Weighted cluster bounds for the ionic Hubbard model on the square lattice at n = 1

Spin-½ electrons move on an infinite two-dimensional lattice with sites A and B in each cell. Each cell's bonds, with the far end's cell offset in brackets, are A–B, B–A(1,0), B–A(0,1), B–A(1,1). Each site has four bonds.

  H = −Σ_bonds t T_ij + Σ_sites [(U/2) q_i² + ε q_i],

with T_ij = Σ_σ (c†_iσ c_jσ + h.c.) and q_i = n_i − 1. Here t = 1 and U = 5; ε = 3 on A; ε = −3 on B. There is n = 1 electron per site, and e is the ground-state energy per site. How well do clusters of 2 to 8 sites, and stars, bound e from below?

Bounds are rounded outwards (lower ones down, upper ones up), and levels are rounded down unless marked “about”. Unless stated otherwise, gaps and percentages come from the printed numbers.

Single bonds. Sharing each site's terms equally among its bonds writes H as a sum of two-site operators h.
  4 per cell (1 = A, 2 = B): h = −T_12 + 0.625(q_1² + q_2²) + 0.75 q_1 − 0.75 q_2. Its covalent and two ionic singlets form [[0, −√2, −√2], [−√2, 2.75, 0], [−√2, 0, −0.25]]. With N = 0 to 4 electrons the lowest levels are 1.25, −0.625, −1.7641, −0.625 and 1.25.
A bond holds N = 2 on average, and that level lies on the levels' lower convex hull, so e ≥ 2 × [−1.7641] = −3.5282.

Stars. Give each site its own terms and half of each of its bonds. Its neighbours then enter through a single orbital 2, with hopping ½√(Σt²).
  A: Σt² = 4 × 1², so h = −T_12 + 2.5 q_1² + 3 q_1, with lowest levels −0.5, −0.25 − 0.25√17 ≥ −1.2808, −1.8057, 2.75 − 0.25√137 ≥ −0.1762 and 5.5 for N = 0 to 4.
  B: Σt² = 4 × 1², so h = −T_12 + 2.5 q_1² − 3 q_1, with lowest levels 5.5, 2.75 − 0.25√137 ≥ −0.1762, −1.8057, −0.25 − 0.25√17 ≥ −1.2808 and −0.5 for N = 0 to 4.
So e ≥ [−1.8057 − 1.8057]/2 = −1.8057.

Upper bounds come from trial states. Uncorrelated sites, filled at random so as to minimize just the on-site terms, have energy −0.5. A Hartree–Fock state with no appreciable local spins and about equal densities on equivalent sites gives e ≤ −1.5463. Separate strips holding 7/8 of the bonds, in matrix-product states of bond dimension 120, give e ≤ −1.5022. A gap is the distance from a lower bound to −1.5463, relative to the energy −0.5 + 1.5463 = 1.0463 gained over the uncorrelated sites.

Anderson's clusters. Averaging a ground state over the lattice's symmetries keeps its energy and gives equivalent terms equal means. So if a cluster operator h has the same total coefficient, for each type of term, as one cell of H − μ Σ q_i, then 2e = ⟨h⟩, which is at least the lowest level λ of h over all sectors of particle number and Sᶻ. Each bound has its own best μ, and a cluster's means refer to a mixture of the lowest states of h with the right density. The table gives the lower bound on e when each total is shared equally, and when the shares are optimized. Sites are named by position, so B10 is site B of cell (1,0).
row | sites | shape | bonds | largest sector | equal weights | optimized | gap | seconds
(a) | A00 B00 A01 | path | 2 | 9 | −2.4989 | −2.4989 | 91% | <0.1
(b) | B00 A01 B01 A11 | 4-ring | 4 | 36 | −2.1230 | −2.1230 | 55% | <0.1
(c) | A00 B00 A01 A10 | star | 3 | 36 | −2.0685 | −2.0685 | 50% | <0.1
(d) | A00 B00 A01 B01 A11 | 4-ring, one dangling site | 5 | 100 | −2.0530 | −1.9664 | 40% | 0.1
(e) | A00 B00 A01 A10 A11 | star | 4 | 100 | −1.8167 | −1.8167 | 26% | <0.1
(f) | B00 A01 B01 A10 B10 A11 | two 4-rings | 7 | 400 | −2.0366 | −1.9484 | 38% | 0.5
(g) | A00 B00 A01 B01 A10 A11 | 4-ring, two dangling sites | 6 | 400 | −1.9387 | −1.8070 | 25% | 0.5
(h) | A00 B00 A01 B01 A10 B10 A11 | two 4-rings, one dangling site | 8 | 1225 | −1.9687 | −1.8000 | 24% | 1
(i) | B00 A01 B01 A02 B02 A11 B11 A12 | three 4-rings | 10 | 4900 | −1.9635 | −1.7766 | 22% | 12
(j) | A00 B00 A01 B01 A10 B10 A11 B11 | two 4-rings, two dangling sites | 9 | 4900 | −2.0481 | −1.7863 | 23% | 12
With equal weights (f), (g), (h), (i) and (j) each lose to some smaller cluster. Optimized, (g) with 6 sites beats every equal-weight row. At equal size, optimized (c) beats (b), (e) beats (d) and (g) beats (f) despite having fewer bonds.

Number the sites as listed, from 1. Row (d) has bonds 12 23 25 34 45. Its optimized weights, at μ = 1.15, round to
  h = −0.73 T_12 − 2.3(T_23 + T_25)/2 − 0.97(T_34 + T_45)/2 + 0.3 q_1² + 2.2(q_3² + q_5²)/2 + 2 q_2² + 0.5 q_4² + 0.12 q_1 + 1.73(q_3 + q_5)/2 − 3.41 q_2 − 0.74 q_4.
With 0, 1, 2, … electrons the lowest levels are about 7.30, 1.33, −1.90, −3.26, −3.933, −3.932, −3.915, −3.45, −2.45, −0.09, 2.70. The proved minimum gives e ≥ −3.9335/2 ≥ −1.9668. A separate certificate, not shown, has less rounded coefficients, and its own minimum over all particle numbers gives −1.9664.

Row (f) has bonds 12 14 16 23 36 45 56. Its optimized weights, at μ = 0, round to
  h = −1.15(T_12 + T_14)/2 − 1.16 T_16 − 0.54(T_23 + T_45)/2 − 1.15(T_36 + T_56)/2 + 0.89(q_2² + q_4²)/2 + 1.61 q_6² + 1.61 q_1² + 0.89(q_3² + q_5²)/2 + 0.87(q_2 + q_4)/2 + 2.13 q_6 − 2.13 q_1 − 0.87(q_3 + q_5)/2.
The levels are about 5.00, 0.80, −1.38, −2.35, −3.27, −3.60, −3.897, −3.60, −3.27, −2.35, −1.38, 0.80, 5.00. The proved minimum gives e ≥ −3.8967/2 ≥ −1.9484.

Row (g) has bonds 12 23 25 26 34 46. Its optimized weights, at μ = 0.84, round to
  h = −1.74(T_12 + T_25)/2 − 2(T_23 + T_26)/2 − 0.26(T_34 + T_46)/2 + 0.86(q_1² + q_5²)/2 + 1.64(q_3² + q_6²)/2 + 2.42 q_2² + 0.08 q_4² + 0.75(q_1 + q_5)/2 + 1.41(q_3 + q_6)/2 − 3.68 q_2 − 0.16 q_4.
The levels are about 6.68, 0.04, −3.11, −3.41, −3.614, −3.613, −3.614, −3.53, −2.94, −2.13, −0.98, 1.00, 3.32. The proved minimum gives e ≥ −3.6144/2 = −1.8072. A separate certificate with less rounded coefficients gives −1.8070.

Row (h) has bonds 12 23 25 27 34 47 56 67. In its certificate, at μ = 0.91, h is the sum over rows of the coefficient times the average of the operators.
operators | equal share | mean at equal shares (uncertified) | optimized coefficient, rounded
T_ij, total −4:
  T_12 | 1/8 | 1.12 | −0.8
  T_23, T_25 | 1/4 | 0.79 | −1.79
  T_27 | 1/8 | 0.43 | −1
  T_34, T_56 | 1/4 | 1.07 | −0.2
  T_47, T_67 | 1/4 | 0.98 | −0.21
q_i² on A, total 2.5:
  q_1² | 1/4 | 0.60 | 0.37
  q_3², q_5² | 1/2 | 0.60 | 1.24
  q_7² | 1/4 | 0.59 | 0.89
q_i² on B, total 2.5:
  q_2² | 1/3 | 0.57 | 2.4
  q_4², q_6² | 2/3 | 0.62 | 0.1
q_i on A, total 2.09:
  q_1 | 1/4 | −0.58 | 0.3
  q_3, q_5 | 1/2 | −0.55 | 1.05
  q_7 | 1/4 | −0.54 | 0.74
q_i on B, total −3.91:
  q_2 | 1/3 | 0.50 | −3.67
  q_4, q_6 | 2/3 | 0.58 | −0.24
The levels are about 6.82, 0.25, −2.83, −3.06, −3.29, −3.45, −3.600, −3.600, −3.55, −3.47, −2.92, −2.07, −0.96, 0.93, 3.18. The proved minimum gives e ≥ −3.6003/2 ≥ −1.8002. A separate certificate with less rounded coefficients gives −1.8000. Equal weights let ⟨T_12⟩ exceed ⟨T_27⟩ by 0.69, and the optimum brings both to about 0.82.

Reweighting (h) gains 0.1687, or 40% of its gap at equal weights. By the unrounded bounds of separate runs, reweighting only T_ij gives 36% of that gain, only q_i gives 2% and only q_i² gives 1%. Reweighting all but T_ij gives 5%, all but q_i gives 55% and all but q_i² gives 78%.

The gap 0.2537 of (h) splits among the terms of H by the difference of their uncertified means:
term | coefficient per site | mean in the bound | in the best trial state | part of the gap
T_ij | −2 | 0.82242 | 0.66938 | 0.3061
q_i² on A | 1.25 | 0.56135 | 0.72892 | 0.2095
q_i² on B | 1.25 | 0.58013 | 0.72892 | 0.1860
q_i on A | 1.5 | −0.52732 | −0.67664 | −0.2240
q_i on B | −1.5 | 0.52732 | 0.67664 | −0.2240
These approximate parts add up to 0.2536.

Result: −1.7766 ≤ e ≤ −1.5463, a gap of 22%. The lower bound comes from row (i), by a separate certificate that is not shown.